Boundary terms in a cluster bound for the Hubbard model on a chain with triangles, four-rings and five sites per cell at n = 3/5

Spin-½ electrons move on an infinite one-dimensional lattice with sites A, B, C, D and E in each cell. Each cell's bonds, with the far end's cell offset in brackets, are of four types:
  α: A–B, A–E
  β: B–D, D–E
  γ: C–D, C–D(1)
  δ: C–C(1)
Coordination numbers are 2 for A, B and E, and 4 for C and D.

  H = −Σ_bonds t T_ij + Σ_sites U d_i,

with T_ij = Σ_σ (c†_iσ c_jσ + h.c.), n_i = n_i↑ + n_i↓ and d_i = n_i↑ n_i↓. Here t = 1 and U = 4. There are n = 3/5 electrons per site, or 3 per cell, and e is the ground-state energy per site.

Take the cluster C0 D0 A1 B1 C1 D1, with sites numbered 1 to 6 in that order. Sites are named by position, so B1 is site B of cell 1. Which equalities between the means of equivalent operators raise its lower bound on e most, starting from equal weights?

Bounds are rounded outwards (lower ones down, upper ones up). Gaps and percentages come from the printed numbers.

Averaging a ground state over the lattice's symmetries keeps its energy and gives equivalent terms equal means. The equivalent sites are B ~ E. So if a cluster operator h has the same total coefficient, for each type of term, as one cell of H − μ Σ n_i, then 5e − 3μ = ⟨h⟩, which is at least the lowest level λ of h over all sectors of particle number and Sᶻ. Each bound has its own best μ, and a cluster's means refer to a mixture of the lowest states of h with the right density. The cluster has the bonds α 34, β 46, γ 12 16 56, δ 15. Equal weights give
  h = −2(T_34 + T_46) − (2/3)(T_12 + T_16 + T_56) − T_15 + 4 d_3 + 8 d_4 + 2(d_1 + d_2 + d_5 + d_6) − μ[n_3 + 2 n_4 + 0.5(n_1 + n_2 + n_5 + n_6)],
and e ≥ −1.2746 at μ ≈ −0.82. The largest sector has 400 states. Some of the means that should agree are (uncertified)
  d_1 0.089, d_5 0.044;
  d_2 0.011, d_6 0.112;
  T_12 0.960, T_16 0.696, T_56 0.758;
  n_1 0.732, n_5 0.588;
  n_2 0.434, n_6 0.805.

Upper bounds come from trial states. Uncorrelated sites, filled at random so as to minimize just the on-site terms, have energy 0. A Hartree–Fock state in a doubled cell (local spins up to 0.19, hardly any net spin) gives e ≤ −0.9143. Matrix-product states of bond dimension 16, 40 and 100 give e ≤ −1.0101, −1.0236 and −1.0290. A gap is the distance from a lower bound to −1.0290, relative to the energy 1.0290 gained over the uncorrelated sites.

If operators F and G are equivalent in the lattice, a multiple of F − G may be added to h, and the best one forces ⟨F⟩ = ⟨G⟩. We write S_i for the spin at i, X_ij = Σ_σ (c†_iσ c_jσ + h.c.) n_i,−σ, S_ij = ½ c†_i σ c_j + h.c. (σ being the Pauli matrices) and R_kij = c†_k↑ c†_k↓ (c_i↓ c_j↑ + c_j↓ c_i↑) + h.c. For the five types of operator whose means disagree most, among simple ones on up to three orbitals, imposing just the most violated relation gives
  n_6 T_12 − n_2 T_16, with mean 0.469: e ≥ −1.2562;
  n_6 − n_2, with mean 0.371: e ≥ −1.2584;
  n_1 n_6 − n_1 n_2, with mean 0.327: e ≥ −1.2557;
  T_12 − T_16, with mean 0.264: e ≥ −1.2710;
  n_1 T_46 − n_5 T_46, with mean 0.185: e ≥ −1.2717.
Each step below makes such trials and keeps the best, reoptimizing all coefficients. An arrow is a translation, and ~ another symmetry.
step | F | G | their sites | ⟨F⟩, ⟨G⟩ before | both after | lower bound | its rise as a share of the starting gap
1 | n_1 n_6 | n_1 n_2 | C0 D1 ~ C0 D0 | 0.536, 0.209 | 0.412 | −1.2557 | 7.7%
2 | n_1 T_34 | n_5 T_34 | C0 A1 B1 ~ C1 A1 B1 | 0.712, 0.550 | 0.634 | −1.2526 | 1.3%
3 | X_65 | X_21 | D1 C1 → D0 C0 | 0.287, 0.182 | 0.249 | −1.2505 | 0.9%
4 | n_6 T_12 | n_2 T_16 | D1 C0 D0 ~ D0 C0 D1 | 0.671, 0.529 | 0.600 | −1.2450 | 2.2%
5 | d_6 | d_2 | D1 → D0 | 0.079, 0.034 | 0.057 | −1.2354 | 3.9%
6 | T_12 | T_16 | C0 D0 ~ C0 D1 | 0.902, 0.816 | 0.852 | −1.2342 | 0.5%
7 | X_15 | X_51 | C0 C1 ~ C1 C0 | 0.351, 0.307 | 0.332 | −1.2334 | 0.3%
8 | n_1 T_45 | n_5 T_14 | C0 B1 C1 ~ C1 C0 B1 | 0.132, 0.073 | 0.102 | −1.2329 | 0.2%
9 | S_5·S_34 | S_1·S_34 | C1 A1 B1 ~ C0 A1 B1 | 0.042, 0.019 | 0.030 | −1.2323 | 0.2%
10 | R_134 | R_534 | C0 A1 B1 ~ C1 A1 B1 | −0.011, −0.030 | −0.019 | −1.2319 | 0.2%
11 | R_612 | R_216 | D1 C0 D0 ~ D0 C0 D1 | 0.012, −0.017 | 0.002 | −1.2316 | 0.1%
12 | n_6 | n_2 | D1 → D0 | 0.655, 0.637 | 0.653 | −1.2313 | 0.1%
13 | X_56 | X_12 | C1 D1 → C0 D0 | 0.241, 0.221 | 0.231 | −1.2309 | 0.2%
14 | n_1 T_56 | n_5 T_16 | C0 C1 D1 ~ C1 C0 D1 | 0.341, 0.323 | 0.331 | −1.2308 | 0.04%
15 | S_1·S_6 | S_1·S_2 | C0 D1 ~ C0 D0 | −0.095, −0.102 | −0.098 | −1.2306 | 0.1%

At step 5 the largest mismatch, 0.062 between T_12 and T_56, would have gained 0.0005, against 0.0096 for the one kept. Steps 1, 2, 3, 4, 7, 8, 9, 10, 11, 13, 14 and 15 bring in operators that h did not contain. Rounded to three decimals, the final certificate, at μ = −0.742, adds to h
  0.186(n_1 n_6 − n_1 n_2) + 0.069(n_1 T_34 − n_5 T_34) − 0.29(X_65 − X_21) − 0.036(n_6 T_12 − n_2 T_16) + 2.261(d_6 − d_2) + 0.207(T_12 − T_16) + 0.311(X_15 − X_51) + 0.013(n_1 T_45 − n_5 T_14) + 0.242(S_5·S_34 − S_1·S_34) + 0.205(R_134 − R_534) + 0.173(R_612 − R_216) + 0.222(n_6 − n_2) + 0.211(X_56 − X_12) + 0.116(n_1 T_56 − n_5 T_16) + 0.172(S_1·S_6 − S_1·S_2).
With 0, 1, 2, … electrons the lowest levels are about 0.00, −2.10, −3.55, −3.927, −3.927, −3.926, −3.70, −1.72, 0.84, 4.42, 9.02, 16.56, 27.42. The proved minimum gives e ≥ [−3.9272 − 0.742 × 3]/5 ≥ −1.2307. A separate certificate, not shown, has less rounded coefficients, and its own minimum over all particle numbers gives −1.2306.

Optimizing the weights of H's terms imposes 6 relations and gives −1.2332. Whole families, with P_ij = c†_i↑ c†_i↓ c_j↓ c_j↑ + h.c. and Y_ij = Σ_σ (c†_iσ c_jσ + h.c.)(n_i,−σ − n_j,−σ)², add to that:
family | more relations | lower bound | share of that gap closed
+ X_ij | 10 | −1.2315 | 0.8%
+ S_k·S_ij | 13 | −1.2319 | 0.6%
+ n_i d_j | 10 | −1.2323 | 0.4%
+ d_k S_i·S_j | 13 | −1.2325 | 0.3%
+ n_k S_i·S_j | 13 | −1.2325 | 0.3%
+ R_kij | 13 | −1.2326 | 0.3%
+ d_k T_ij | 13 | −1.2328 | 0.2%
+ n_k T_ij | 13 | −1.2328 | 0.2%
+ S_i·S_j | 4 | −1.2328 | 0.2%
+ P_ij | 4 | −1.2328 | 0.2%
+ n_i n_j | 4 | −1.2331 | 0.05%
+ Y_ij | 4 | −1.2331 | 0.05%
+ d_i d_j | 4 | −1.2331 | 0.05%
+ T_ij | 2 | −1.2331 | 0.05%
+ n_k n_i n_j | 3 | −1.2331 | 0.05%
+ the families on up to two orbitals together | 42 | −1.2306 | 1.3%
+ the families on up to three orbitals together | 123 | −1.2298 | 1.7%
The first eight families' largest mismatches at the optimized weights are X_21 0.265 against X_61 0.230; S_2·S_16 0.021 against S_6·S_12 0.0005; n_1 d_6 0.019 against n_1 d_2 0.014; d_2 S_1·S_6 −0.003 against d_6 S_1·S_2 −0.006; n_2 S_1·S_6 −0.062 against n_6 S_1·S_2 −0.073; R_134 −0.015 against R_534 −0.029; d_6 T_12 0.047 against d_2 T_16 0.042; n_5 T_13 0.009 against n_1 T_35 −0.007.
The last row took 7 s from a warm start, and the 15 chosen relations reach 98% of its gain over their starting point.

The gap 0.2008 of the best bound splits among the terms of H by the difference of their uncertified means:
term | coefficient per site | mean in the bound | in the best trial state | part of the gap
d_i on A | 0.8 | 0.0254 | 0.0363 | 0.0087
d_i on B and E | 1.6 | 0.0306 | 0.0202 | −0.0166
d_i on C | 0.8 | 0.0597 | 0.0624 | 0.0022
d_i on D | 0.8 | 0.0561 | 0.0504 | −0.0046
T_ij on α bonds | −0.4 | 1.0391 | 1.0095 | 0.0118
T_ij on β bonds | −0.4 | 0.9751 | 0.7502 | 0.0900
T_ij on γ bonds | −0.4 | 0.8527 | 0.7816 | 0.0284
T_ij on δ bonds | −0.2 | 1.2248 | 0.8206 | 0.0808
These approximate parts add up to 0.2007.

Result: −1.2298 ≤ e ≤ −1.0290, a gap of 20%. The lower bound comes from adding the families on up to three orbitals together, by a separate certificate that is not shown. The best mean-field energy found, −0.9143, is too high by 0.1147 to 0.3155.